Two electrons on a ring with a lattice of two wells

Two electrons (ħ = m = 1) move in the continuum on a ring of circumference 4, with −2 ≤ x ≤ 2, in the potential v(x) = −2 cos(πx). They have the softened Coulomb repulsion w(r) = 1/√(r² + 0.0625) along the chord r = (4/π)|sin(πΔx/4)|. E is the lowest singlet without flux. What does a flux Φ of half a quantum do?

Bounds, including those on w and one-electron levels, are rounded outwards (lower ones down, upper ones up). Gaps come from the printed numbers.

The lowest one-electron levels are:
Φ | orbital | free wavenumber | energy to first order in v | certified at least
0 | 1 | 0 | 0 + 0 | −0.380
0 | 2, 3 | ±(1/2)π | 1.234 + 0 ± 1.000 | 0.142, 2.121
½ | 1, 2 | ±(1/4)π | 0.308 + 0 ± 0 | −0.167, −0.167
Dropping w gives E ≥ −2 × 0.380 = −0.760, and w ≥ w(4/π) ≥ 0.770 raises that to 0.010.

A preliminary trial state gives E ≤ 0.44. Bazley's inequality w ≥ P[P(w + c)⁻¹P]⁻¹P − c holds for any projection P and shift c > 0. If P keeps the orbital products with energy under the cutoff 0.44 + c, all others stay at or above 0.44, and a finite matrix gives the bound. For the orbitals (1,1) alone, ⟨w⟩ ≈ 1.571 would become 1/0.22745 − 3 ≈ 1.397 at c = 3. The cutoff 3.44 keeps five singlets and gives 0.424. The final trial state's main configurations in the first eight orbitals have these uncertified weights.
orbitals | energy | in that matrix's lowest state | in the final trial state
(1,1) | −2 × 0.380 = −0.760 | 0.8230 | 0.8137
(2,2) | 2 × 0.142 = 0.284 | 0.1770 | 0.1839
(3,3) | 2 × 2.121 = 4.242 | left out | 0.0022
all others | – | under 0.0005 | 0.0002

Rayleigh–Ritz gives upper bounds, and gaps are relative to w's effect, 1.19.
c | cutoff | states | lower | upper | gap | time
3 | 3.44 | 5 | 0.424 | 0.446 | 1.8% | 20 ms
10 | 10.44 | 14 | 0.4300 | 0.4319 | 0.16% | 20 ms
30 | 30.44 | 38 | 0.43056 | 0.43069 | 0.011% | 20 ms
So 0.43056 ≤ E ≤ 0.43069. The trial state has ⟨w⟩ ≈ 0.985 and largest natural occupations 1.627, 0.368, 0.004, under 0.001.

The same method encloses the other states.
state | bound without w | main orbitals and weight | lower | upper | minus E
lowest triplet at Φ = 0 | −0.238 | (1,2), over 99% | 0.626284 | 0.626315 | [0.195594, 0.195755]
lowest singlet at Φ = ½ | −0.334 | degenerate | 0.580074 | 0.580098 | [0.149384, 0.149538]
lowest triplet at Φ = ½ | −0.334 | degenerate | 0.541798 | 0.541815 | [0.111108, 0.111255]
The flux raises the ground state by between 0.111108 and 0.111255. The ground state is a singlet at Φ = 0 and a triplet at Φ = ½.

Other repulsions give:
w | ground state at Φ = 0 | at Φ = ½ | shift
0.1/√(r² + 0.0625) | singlet [−0.60839, −0.60837] | triplet [−0.24535, −0.24534] | [0.36302, 0.36305]
0.25/√(r² + 0.0625) | singlet [−0.40090, −0.40084] | triplet [−0.11340, −0.11339] | [0.28744, 0.28751]
0.5/√(r² + 0.0625) | singlet [−0.09530, −0.09520] | triplet [0.10579, 0.10582] | [0.20099, 0.20112]
1.5/√(r² + 0.0625) | singlet [0.90574, 0.90585] | triplet [0.97502, 0.97506] | [0.06917, 0.06932]